Lower bounds from smaller clusters, for charges (+3, +3, −2, −2) of masses (2, 1, 1, 1)

Four point charges move in continuous three-dimensional space, with H = Σ pᵢ²/2mᵢ + Σᵢ<ⱼ qᵢqⱼ/rᵢⱼ and ħ = 1. Particles 1 to 4 have charges +3, +3, −2, −2 and masses 2, 1, 1, 1. E is the bottom of the spectrum, at zero total momentum, with identical particles symmetric in space. Labels such as 13 name groups of particles. Bound E by splitting H.

Bounds are rounded outwards (lower ones down, upper ones up). Gaps, and percentages of them, come from the printed numbers.

If H is split into pieces, E is at least the sum of their ground energies. An attraction −g/r with kinetic energy νk²/2, where the momentum k is conjugate to the separation, has the ground energy −g²/(2ν). An isolated pair has ν = 1/mᵢ + 1/mⱼ:
attracting pairs | g | ν | energy alone
13, 14 | 6 | 1.5 | −12
23, 24 | 6 | 2 | −9

Drop the repulsions (12, 34) and divide each particle's kinetic energy equally among its attractions. Rounded down, the pairs get ν₁₃ = ν₁₄ = 0.75; ν₂₃ = ν₂₄ = 1, so E ≥ −½[2 × 36/0.75 + 2 × 36/1] = −84.000. Better, particle 1 gives 0.5 to 13 and 0.5 to 14; 2 gives 0.5 to 23 and 0.5 to 24; 3 gives 0.62 to 13 and 0.38 to 23; 4 gives 0.62 to 14 and 0.38 to 24. Then ν₁₃ = ν₁₄ = 0.87; ν₂₃ = ν₂₄ = 0.88, and E ≥ −½[2 × 36/0.87 + 2 × 36/0.88] ≥ −82.289.

At zero total momentum p₁ can be eliminated, and any combination Σcₙpₙ with cⱼ − cᵢ = 1 (and c₁ = 0) is conjugate to the separation of i and j. A semidefinite program picks
k₁₃ = 0.472p₂ + p₃ + 0.28p₄, ν₁₃ = 1.167
k₁₄ = 0.472p₂ + 0.28p₃ + p₄, ν₁₄ = 1.167
k₂₃ = −0.603p₂ + 0.397p₃ − 0.144p₄, ν₂₃ = 1.347
k₂₄ = −0.603p₂ − 0.144p₃ + 0.397p₄, ν₂₄ = 1.347
To three decimals, Σνk² is 1.5p₂² + 1.499p₃² + 1.499p₄² + 0.999p₂·p₃ + 0.999p₂·p₄ + 0.999p₃·p₄, and twice the kinetic energy is 1.5p₂² + 1.5p₃² + 1.5p₄² + p₂·p₃ + p₂·p₄ + p₃·p₄. Unrounded, the latter minus the former is positive semidefinite. So E ≥ −½[2 × 36/1.167 + 2 × 36/1.347] ≥ −57.575.

A triple can also keep part of a repulsion. Each takes a positive part of the kinetic form, which fixes its three ν (rounded here, with their shares of the isolated values; the rest of each is spent in triples that lack that pair). Its energy is at least inf (hφ)/φ for its Hamiltonian h and any φ > 0 (Barta). Here log φ is a polynomial of 255 terms in compactified distances, and Bernstein expansions verify the infimum. With optimized shares:
134: potential −2.4/r₁₃ − 2.4/r₁₄ + 2.72/r₃₄, with ν₁₃ = 0.5679 (38%), ν₁₄ = 0.5679 (38%), ν₃₄ = 0.0885 (4.4%). Its pair 13 alone would have −5.071, and the triple is above −5.1677.
234: potential −1.44/r₂₃ − 1.44/r₂₄ + 1.28/r₃₄, with ν₂₃ = 0.5339 (27%), ν₂₄ = 0.5339 (27%), ν₃₄ = 0.0262 (1.3%). Its pair 23 alone would have −1.942, and the triple is above −2.4313.
123 (and likewise 124): potential −3.6/r₁₃ − 4.56/r₂₃ + 4.5/r₁₂, with ν₁₃ = 0.9081 (61%), ν₂₃ = 1.3528 (68%), ν₁₂ = 0.1811 (12%). Its pair 23 alone would have −7.685, and the triple is above −7.7364.
So E ≥ −5.1677 − 2.4313 − 2 × 7.7364 ≥ −23.072.

From above, the separately calculated fragments 13 + 24 give E ≤ −21.000, which 200 correlated Gaussians don't improve. Relative to that energy:
pieces | E ≥ | gap | seconds
pairs, equal shares | −84.000 | 300% | –
pairs, tuned shares | −82.289 | 292% | –
pairs, mixed momenta | −57.575 | 174% | 0.01
triples | −23.072 | 9.9% | 80
Thus −23.072 ≤ E ≤ −21.000, from the row for triples. Triples close 94% of the gap that pairs leave.

The rest is uncertified. The triples' own trial energies add up to −22.923, so up to about 7.2% of their gap comes from bounding them, and the rest from the splitting. With the repulsions dropped, the best triples would give about −55.9. The last column is the loss, relative to |E|, of the best splitting without that triple and its copies.
triple | loss without it
134 | 19%
234 | 7.9%
123 (×2) | 97%